Ground-state conditions that use the Hamiltonian: 6 electrons in 5 orbitals of difluoroacetylene with its C3–F4 bond stretched to 1.95 Å

Difluoroacetylene (C₂F₂, SMILES FC#CF, with its heavy atoms numbered from the left), with its C3–F4 bond stretched from 1.28 to 1.95 Å. Bond lengths in Å: C2–C3 1.20. We keep 6 electrons in 5 atom-centred combinations of RHF/6-31G orbitals, and freeze the other 24. They are 1 = p(F4), 2 = sp(C3→F4), 3 = p(F4→C3), 4 = p(C2), 5 = p(C3).

H = Σ h_pq E_pq + ½ Σ (pq|rs)(E_pq E_rs − δ_qr E_ps), where E_pq = a_p†a_q + b_p†b_q, and a and b annihilate up and down electrons. Our bounds are for this finite model, defined by these rounded integrals, with h_pq = h_qp, (pq|rs) = (qp|rs) = (rs|pq) and all others zero. Repulsion integrals under 2 were replaced by their mean field. All energies are in millihartree.
h11 = −3188, h22 = −2461, h33 = −3287, h44 = −1584, h55 = −2083, h12 = −3, h13 = 2, h15 = −13, h23 = −93, h24 = −23, h25 = 40, h35 = −11, h45 = −177
(11|11) = 918, (11|22) = 331, (11|33) = 830, (11|44) = 166, (11|55) = 255, (22|22) = 720, (22|33) = 374, (22|44) = 305, (22|55) = 576, (33|33) = 939, (33|44) = 175, (33|55) = 278, (44|44) = 661, (44|55) = 352, (55|55) = 643
(12|12) = 2, (13|13) = 50, (23|23) = 8, (24|24) = 5, (25|25) = 63, (45|45) = 5
(11|14) = 4, (11|15) = −8, (11|23) = −26, (11|24) = −2, (11|34) = 2, (11|35) = 3, (11|45) = −3, (22|24) = −5, (22|25) = 4, (22|45) = −12, (33|14) = 3, (33|15) = −5, (33|23) = −27, (33|24) = −3, (33|34) = 2, (33|35) = 3, (33|45) = −4, (44|15) = −3, (44|24) = −5, (44|25) = 13, (44|35) = −2, (44|45) = −5, (55|15) = −5, (55|23) = −6, (55|24) = 4, (55|25) = −15, (55|35) = −2, (55|45) = −3
(12|25) = 3, (13|25) = 5, (15|23) = 2, (24|25) = −8

We want to raise a lower bound on the energy E of the lowest singlet by using that it is an eigenstate, and not just any state. The variational 2-RDM (two-electron reduced density matrix) lower bound, or bootstrap, is a semidefinite program. Its unknowns are the one- and two-body moments (expectation values), and it minimizes ⟨H⟩ under conditions that the true state meets. The moments that it finds, the minimizer, need not be those of any state. They can be taken real, and averaged over spin rotations. They obey the sum rules ⟨N⟩ = 6, ⟨E_pq N⟩ = 6⟨E_pq⟩ and ⟨S²⟩ = 0, with ⟨b_p†a_q S₊⟩ = 0 since S₊ = Σ a_p†b_p annihilates a singlet. The usual conditions are ⟨O†O⟩ ≥ 0 for every O that removes two electrons (the P condition), adds two (Q) or moves one (G), and each splits into a singlet and a triplet block by the spin of O. We first tried the removal, attachment and spin-flip conditions below on top of P, Q and G, with thresholds just under the exact ones, but together they closed under 1% of the gap. So, to give them more to do, we start with P and Q alone. At each step we try further conditions, going on to larger ones, up to a limit, if none gains much. We shortlist them by their results, and from that list keep the cheapest that gains at least three quarters as much as the best.

For orbital 1, say, α1 = a1†a1, β1 = b1†b1, α1′ = 1 − α1, n1 = E11, m1 = 2 − n1, q1 = n1 − 1, S1 is its spin, and z1 and s1 project on zero and single occupation. A configuration lists the number of electrons in each orbital. The upper bound comes from a trial state, here the lowest singlet eigenvector, at −10195.024. Its main configurations, with their weights rounded down, are 21111 50.1%, 20211 13.3%, 21120 11.8%, 21102 11.8%, 20202 4.1%, 22011 3.5%. Numbers are computed in floating point unless they are called proved. Proved bounds are rounded outwards. Unproved energies and gains can be off by 1 in their last digit, as we round them so that they add up. Working uses the printed numbers, an expectation value given without working uses the unrounded moments, and a 0 may be a small number rounded.

Erdahl's T1 condition is ⟨O†O + OO†⟩ ≥ 0 for any sum O of products of three annihilators. The three-body terms cancel.
If O takes the state into sectors whose energies are all at least E + Δ, then ⟨O†[H, O]⟩ ≥ Δ⟨O†O⟩. With O a combination of single annihilators (removal) or creators (attachment), this is a matrix condition on the two-body moments, as in the extended Koopmans theorem. For spin flips, O is a combination of the a_p†b_q, and we add the same inequality for O†, which cancels the three-body terms.

We need proved thresholds Δ. The trial state proves E ≤ −10195.023, and P, Q, G and all of T1 prove these bounds on the neighbouring sectors, all rounded outwards.
Removing an electron gives a doublet, at least −9701.074. So removal energies are at least −9701.074 − (−10195.023) ≥ 493.
Adding an electron gives a doublet, at least −10136.422. So attachment energies are at least −10136.422 − (−10195.023) ≥ 58.
Flipping a spin gives a triplet, at least −10082.828. So spin-flip energies are at least −10082.828 − (−10195.023) ≥ 112.

Step 1. P and Q give −10274.648, which leaves a gap of 79.624. We show a few of the moments, rounded, in units of 10⁻³. We mostly pick ones that differ a lot from the trial state's, or that a test below depends on.
moment | meaning | trial state | minimizer
m1 | holes in p(F4) | 6 | 259
q2 | excess electrons in sp(C3→F4) | −151 | 73
q2q4 | excess electrons in sp(C3→F4) times excess electrons in p(C2) | 17 | 650
S1·S5 | spin correlation of p(F4) and p(C3) | −1 | −186
S3·S4 | spin correlation of p(F4→C3) and p(C2) | 35 | −148
E42 | an electron from sp(C3→F4) to p(C2) | 31 | 50
E51E32 | electrons from p(F4) to p(C3) and from sp(C3→F4) to p(F4→C3) | 79 | 173
Against the trial state, the minimizer changes the terms of H that move no electrons by −198.28. Among the others, it saves most on moving an electron from sp(C3→F4) to p(C2) (−1.80), then an electron from sp(C3→F4) to p(C3) (−1.71), then a pair from sp(C3→F4) to p(F4→C3) (−0.93).

The largest Δ at which each condition holds in the trial state is 518 for removal, 85 for attachment and 119 for spin flips, and in the minimizer 394, 79 and 9. That leaves out the eigenvectors of the right-hand side's matrix with eigenvalues under 0.0001.

At each step we search separately for broken removal, attachment and spin-flip inequalities, and reserve up to two numbered tests for them in this step, and up to one in each later step, even if other kinds of test promise more. To find the other numbered tests, we scan thousands of simple inequalities at the minimizer, and pick a few that it breaks, favouring short ones with a large estimated gain. For contrast, we sometimes add one that it meets.

(1) This tests the energy of flipping a spin in p(F4), with O = a1†b1. We write out the commutator's largest terms, with the moments as plain numbers, and add the others last.
⟨[O†, [H, O]]⟩ = ⟨29 E51 − 7 E41 − 5 E31E52 − 2 E51E32 + 5 E51n5 − 3 E41q3 − 5 E31E25 + …⟩ = 29(0.065) − 7(−0.0844) − 5(−0.0981) − 2(0.1728) + 5(0.0423) − 3(−0.0704) − 5(−0.0405) + 0.27 ≈ 3.52
⟨O†O + OO†⟩ = ⟨m1 − 2 z1⟩ = 0.2588
With Δ = 112, ⟨[O†, [H, O]]⟩ − Δ⟨O†O + OO†⟩ = 3.52 − 112(0.2588) ≈ −25.47, which is impossible. The trial state gives 2.25.

(2) This tests the energy of removing an electron from p(C2), with O = b4.
⟨O†[H, O]⟩ = ⟨330.5 s4 − 118 − 151.25 q2q4 + 107 E54 − 174.75 q4q5 + 83 m1 − 87.5 q3q4 + …⟩ = 330.5(0.7643) − 118 − 151.25(0.6502) + 107(0.7205) − 174.75(−0.412) + 83(0.2591) − 87.5(−0.245) + (−10.73) ≈ 217.56
⟨O†O⟩ = ⟨½ + ½ q4⟩ = 0.5133
With Δ = 493, ⟨O†[H, O]⟩ − Δ⟨O†O⟩ = 217.56 − 493(0.5133) ≈ −35.5, which is impossible. The trial state gives 17.08. Mixing in 35.5/52.58 ≈ 68% of the trial state would repair it, so alone it can close at most that much of the gap.

(3) An orbital that is empty or doubly occupied acts as a spin ½ (Anderson's pseudospin), which adding a pair flips. W = ¼[(n2 − 1)(n4 − 1) − (E24² + E42²)] is a product of the pseudospins of sp(C3→F4) and p(C2). It is ¼ or −¾ if neither is singly occupied, and otherwise 0. So W ≤ ¼(1 − s4).
⟨¼(1 − s4) − W⟩ = ⟨¼ − ¼ s4 − ¼ q2q4 + ½ E42²⟩ = 250 − ¼(764) − ¼(650) + ½(−14) = −110.5, which is impossible. The trial state gives 74. So alone it can close at most 110.5/184.5 ≈ 60% of the gap.

Three sets in braces give the orbitals for each of O's three factors. Doublet or quartet limits O to that spin. We can ask that a few orbitals have a positive reduced density matrix, with only the electron numbers and spins that the other orbitals can complete. Its higher moments are new unknowns, shared with any other condition on those orbitals.
A condition's cost is its number of Lagrange multipliers: one for an equation or inequality, and r(r + 1)/2 for each spin block with r rows, which makes 1000 for P, Q and G. Its least eigenvalue is that of its matrix at the current minimizer, in the moments' units, with a row for each distinct product of operators. Its gain is the rise in the bound when we add it and solve again. A density matrix has a row for each allowed state. Higher moments are chosen to make the least eigenvalue as large as possible, even where kept conditions share them.
To search for good orbitals for a type of condition, we estimate the gains of many choices, solve with up to three of the most promising, and list the best. Other candidates may just take the orbitals of a numbered test. In all we solve with 13 conditions, and list 11.
condition | cost | least eigenvalue | gain
(2) alone | 1 | – | 11.863
(1) alone | 1 | – | 13.508
(3) alone | 1 | – | 17.368
T1 on {2}{4,5}{4,5} | 11 | −222 | 46.659
removal energies ≥ 493 | 15 | – | 13.041
attachment energies ≥ 58 | 15 | – | 0.000
density matrix of {2,4} | 15 | −56 | 20.423
doublet T1 on {2}{4,5}{2,3,4,5} | 55 | −223 | 52.510
spin-flip energies ≥ 112 | 325 | – | 15.988
triplet G | 325 | −116 | 19.428
singlet G | 325 | −386 | 72.465
We keep singlet G, and the gap falls to 7.159.

Step 2. The unit is now 10⁻⁴.
moment | meaning | trial state | minimizer
S2·S5 | spin correlation of sp(C3→F4) and p(C3) | 373 | 919
S3·S4 | spin correlation of p(F4→C3) and p(C2) | 355 | 902
E42 | an electron from sp(C3→F4) to p(C2) | 312 | 421
E32E54 | electrons from sp(C3→F4) to p(F4→C3) and from p(C2) to p(C3) | 8133 | 9270
E52E34 | electrons from sp(C3→F4) to p(C3) and from p(C2) to p(F4→C3) | −3732 | −2994

(4) This tests the amplitude for moving an electron from sp(C3→F4) to p(F4→C3) with the G operators u = b3†a2, v = b2†a2 and w = b4†a5.
⟨u†u⟩ = ⟨α2β3′⟩ = ⟨¼ + ¼ q2 − ¼ q3 − ¼ q2q3 + ⅓ S2·S3⟩ = 2500 + ¼(−1496) − ¼(1474) − ¼(−2515) + ⅓(−5570) ≈ 530
⟨v†v⟩ = ⟨α2β2′⟩ = ⟨½ s2⟩ = ½(7434) = 3717
⟨w†w⟩ = ⟨β4′α5⟩ = ⟨¼ − ¼ q4 + ¼ q5 − ¼ q4q5 + ⅓ S4·S5⟩ = 2500 − ¼(−142) + ¼(222) − ¼(−3009) + ⅓(−5173) ≈ 1619
⟨u†v⟩ = ⟨−b3†b2α2⟩ = ⟨−½ E32 + ½ E32m2⟩ = −½(8231) + ½(5437) = −1397
⟨u†w⟩ = ⟨−a5†b3†b4a2⟩ = ⟨−⅙ E32E54 − ⅓ E52E34⟩ = −⅙(9270) − ⅓(−2994) = −547
⟨v†w⟩ = ⟨−a5†b2†b4a2⟩ = ⟨−⅙ E54 − ⅙ E54q2 − ⅓ E24E52⟩ = −⅙(9128) − ⅙(−1552) − ⅓(−3774) ≈ −4.7
For O = 8u + 3v + 2w, ⟨O†O⟩ = 64(530) + 9(3717) + 4(1619) + 48(−1397) + 32(−547) + 12(−4.7) ≈ −10767, which is impossible. The trial state gives 4691. So alone it can close at most 10767/15458 ≈ 70% of the gap.

(5) W = 5 S4·S5 − 3 S2·S5 vanishes unless p(C3) has an unpaired electron. If only orbital 4 has one too, W ≥ −15/4, and if only 2 has, W ≥ −¾. If both have, W is ½ in the quartet and −4 or 3 in the doublets. So W ≥ −4 s5.
⟨4 s5 + 5 S4·S5 − 3 S2·S5⟩ = 4(6935) + 5(−5173) − 3(919) = −882, which is impossible. The trial state gives 934. So alone it can close at most 882/1816 ≈ 49% of the gap.

The stability condition is ⟨[O†, [H, O]]⟩ ≥ 0 for every combination O of the E_pq, which keeps N and S and so can't lower the energy.
We solve with 12 conditions, and list 9.
condition | cost | least eigenvalue | gain
(5) alone | 1 | – | 1.723
(4) alone | 1 | – | 1.759
doublet T1 on {2}{4}{1,4,5} | 15 | −160 | 2.853
attachment energies ≥ 58 | 15 | – | 0.000
removal energies ≥ 493 | 15 | – | 0.000
T1 on {5}{2,3}{2,3,4} | 42 | −173 | 3.758
triplet G | 325 | −510 | 3.944
spin-flip energies ≥ 112 | 325 | – | 1.400
stability condition | 325 | – | 0.000
The last addition has cut the gain of removal energies ≥ 493 from 13.041 to 0.000. We keep T1 on {5}{2,3}{2,3,4}, and the gap falls to 3.401.

Step 3.
moment | meaning | trial state | minimizer
S2·S4 | spin correlation of sp(C3→F4) and p(C2) | −421 | −674
S3·S4 | spin correlation of p(F4→C3) and p(C2) | 355 | 591
E51 | an electron from p(F4) to p(C3) | 642 | 814
E32E54 | electrons from sp(C3→F4) to p(F4→C3) and from p(C2) to p(C3) | 8133 | 8755
E52E34 | electrons from sp(C3→F4) to p(C3) and from p(C2) to p(F4→C3) | −3732 | −3287

(6) X = q2 + q3, the electrons in sp(C3→F4) and p(F4→C3) less 2, takes integer values, so X² ≥ X.
⟨X⟩ = ⟨q2 + q3⟩ = −1465 + 1544 = 79
⟨X²⟩ = ⟨2 − s2 − s3 + 2 q2q3⟩ = 20000 − 7413 − 7406 + 2(−2546) = 89
⟨½X(X − 1)⟩ = ½(89) − ½(79) = 5, so it holds. The trial state gives 47.

T2 is like T1, but for products of a creator followed by two annihilators. T2′ extends T2 by letting each of its two squares add its own single annihilators, on any of the same orbitals, to O.
(7) This tests the amplitude for moving two electrons from sp(C3→F4) and p(C2) to p(F4→C3) and p(C3) with the T2′ operators u = E43a3, v = E53a2, w = E43a2 and x = q3a2, writing (u,v) for ⟨u†v + vu†⟩.
(u,u) = ⟨½ − ½ s3 − ½ q3q4⟩ = 1442
(v,v) = ⟨½ + ½ q2q3 − ½ q2q5 − ½ q3q5 − 2 S3·S5⟩ = 5094
(w,w) = ⟨½ + ½ q2q3 − ½ q2q4 − ½ q3q4 − 2 S3·S4⟩ = 2556
(x,x) = ⟨1 − s3⟩ = 2594
(u,v) = ⟨−½ E32E54 − ½ E52E34⟩ = −2734
(u,w) = ⟨−½ E32 + ½ E32n3 − ½ E32q4 − ½ E42E34⟩ = 639
(u,x) = ⟨−E23E43⟩ = −102
(v,w) = ⟨½ E54 − ½ E54q2 + E34E53⟩ = −48
(v,x) = ⟨½ E53 − E53m3 − ½ E53q2⟩ = −190
(w,x) = ⟨½ E43 − E43m3 − ½ E43q2⟩ = 246
For O = 8u + 4v − 2w + x, (O,O) = 64(1442) + 16(5094) + 4(2556) + 2594 + 64(−2734) − 32(639) + 16(−102) − 16(−48) + 8(−190) − 4(246) = −12182, which is impossible. The trial state gives 12174.

Braces limit O to some orbitals.
We solve with 22 conditions, and list 11.
condition | cost | least eigenvalue | gain
(7) with any coefficients | 10 | −147 | 0.102
attachment energies ≥ 58 | 15 | – | 0.000
removal energies ≥ 493 | 15 | – | 0.000
doublet T1 on {4}{2,3}{2,3,4} | 21 | −35 | 0.166
T1 on {4}{2,3}{2,3,4} | 22 | −35 | 0.166
T1 on {2,3,4} | 37 | −39 | 0.286
density matrix of {2,3,5} | 91 | −6.3 | 2.249
doublet T1 on {2,5}{1,4,5}{2,4,5} | 136 | −37 | 0.766
T2 on {2,3,4,5}†{1}{3,4} | 172 | −118 | 0.359
triplet G | 325 | −284 | 0.573
spin-flip energies ≥ 112 | 325 | – | 0.123
We keep the density matrix of {2,3,5}, and the gap falls to 1.152.

Step 4.
moment | meaning | trial state | minimizer
m1 | holes in p(F4) | 56 | 87
S1·S2 | spin correlation of p(F4) and sp(C3→F4) | −2 | −15
E52² | a pair from sp(C3→F4) to p(C3) | −39 | −116
E31E52 | electrons from p(F4) to p(F4→C3) and from sp(C3→F4) to p(C3) | −351 | −297
E51E32 | electrons from p(F4) to p(C3) and from sp(C3→F4) to p(F4→C3) | 789 | 933
Against the trial state, the minimizer changes the terms of H that move no electrons by −1.13. Among the others, it saves most on moving a pair from sp(C3→F4) to p(C3) (−0.49), then an electron from p(F4) to p(C3) (−0.43).

(8) This tests the amplitude for moving an electron from sp(C3→F4) to p(F4→C3) with the G operators u = b1†a5, v = b3†a2 and w = b3†a3.
⟨u†u⟩ = ⟨β1′α5⟩ = ⟨¼ m1 + ¼ m1q5 + ⅓ S1·S5⟩ = 25
⟨v†v⟩ = ⟨α2β3′⟩ = ⟨¼ + ¼ q2 − ¼ q3 − ¼ q2q3 + ⅓ S2·S3⟩ = 544
⟨w†w⟩ = ⟨α3β3′⟩ = ⟨½ s3⟩ = 3715
⟨u†v⟩ = ⟨−a5†b3†b1a2⟩ = ⟨−⅓ E31E52 − ⅙ E51E32⟩ = −57
⟨u†w⟩ = ⟨−a5†b3†b1a3⟩ = ⟨−⅙ E51 − ⅙ E51q3 − ⅓ E31E53⟩ = −16
⟨v†w⟩ = ⟨a3†a2 − a3†a2β3⟩ = ⟨½ E32 − ½ E32n3⟩ = 1392
For O = 8u + 8v − 3w, ⟨O†O⟩ = 64(25) + 64(544) + 9(3715) + 128(−57) − 48(−16) − 48(1392) = −3493, which is impossible. The trial state gives 803. So alone it can close at most 3493/4296 ≈ 81% of the gap.

condition | cost | least eigenvalue | gain
(8) alone | 1 | – | 0.038
removal energies ≥ 493 | 15 | – | 0.000
attachment energies ≥ 58 | 15 | – | 0.000
(8) for every choice of orbitals | 120 | – | 0.038
doublet T1 on {2,5}{1,4,5}{2,4,5} | 136 | −95 | 0.226
doublet T1 on {2,4,5}{3,4,5}{3,4,5} | 153 | −106 | 0.384
T1 on {2,4,5}{3,4,5}{3,4,5} | 163 | −106 | 0.384
triplet G | 325 | −149 | 0.221
spin-flip energies ≥ 112 | 325 | – | 0.008
We keep doublet T1 on {2,4,5}{3,4,5}{3,4,5}, and the gap falls to 0.768.

Step 5.
moment | meaning | trial state | minimizer
m1 | holes in p(F4) | 56 | 82
q2q5 | excess electrons in sp(C3→F4) times excess electrons in p(C3) | −252 | −309
S1·S2 | spin correlation of p(F4) and sp(C3→F4) | −2 | −18
E51 | an electron from p(F4) to p(C3) | 642 | 696
E52² | a pair from sp(C3→F4) to p(C3) | −39 | −70

We solve with 29 conditions, and list 12. From a long list like this one we also drop some at random, but never the best of all.
condition | cost | least eigenvalue | gain
attachment energies ≥ 58 | 15 | – | 0.000
removal energies ≥ 493 | 15 | – | 0.000
T1 on {2}{1,5}{2,3,5} | 51 | −28 | 0.026
T2′ on {1,2} | 81 | 8.1 | 0.000
T1 on {2,4,5}{3,4,5}{3,4,5} | 163 | 0 | 0.000
T1 on {1,2,4,5} | 220 | −21 | 0.087
spin-flip energies ≥ 112 | 325 | – | 0.000
triplet G | 325 | −55 | 0.101
doublet T1 on {2,5}{3,4,5}{1,2,3,4} | 435 | −33 | 0.173
T2′ on {2,4,5} | 606 | −3.3 | 0.014
all of T1 | 875 | −52 | 0.346
T2′ on {2,3,5}†{1,5}{2,4,5} | 1066 | −60 | 0.106
We keep all of T1, and the gap falls to 0.422.

How much does the threshold matter? The least spin-flip energy, from the sectors' lowest eigenvalues, is 117.5. We impose the spin-flip condition with several thresholds, valid or not.
Δ | bound at the start | with our other additions
62 | −10262.128 | −10195.446
112 | −10258.660 | −10195.446
123 | −10256.957 | −10195.382
138 | −10251.120 | −10193.679
218 | over 100 above the trial state | over 100 above the trial state
From Δ = 138 on, a result lies above the trial state's −10195.024. So a threshold that is only guessed can give a false bound.

Our five additions cost 1486. Leaving out each addition in turn would lose 1.002, 0.000, 0.233, 0.000 and 0.346. So doublet T1 on {2,4,5}{3,4,5}{3,4,5}, for one, could now be dropped. For comparison, P, Q and G leave 3.215 alone, or 0.023 with all of T2′.

For the conditions that we kept, the Lagrange multipliers write H as a constant plus terms with nonnegative expectation values (a sum-of-squares certificate, too long to print). Rounding them and the trial state, checking in exact arithmetic and rounding the result outwards proves −10195.446 ≤ E ≤ −10195.023.
Evaluating the certificate in the trial state shows where the remaining gap is, rounded so as to add up: 0.018 in P, 0.040 in Q, 0.219 in singlet G, 0.032 in the density matrix of {2,3,5} and 0.113 in all of T1. The other conditions have under 0.001 each.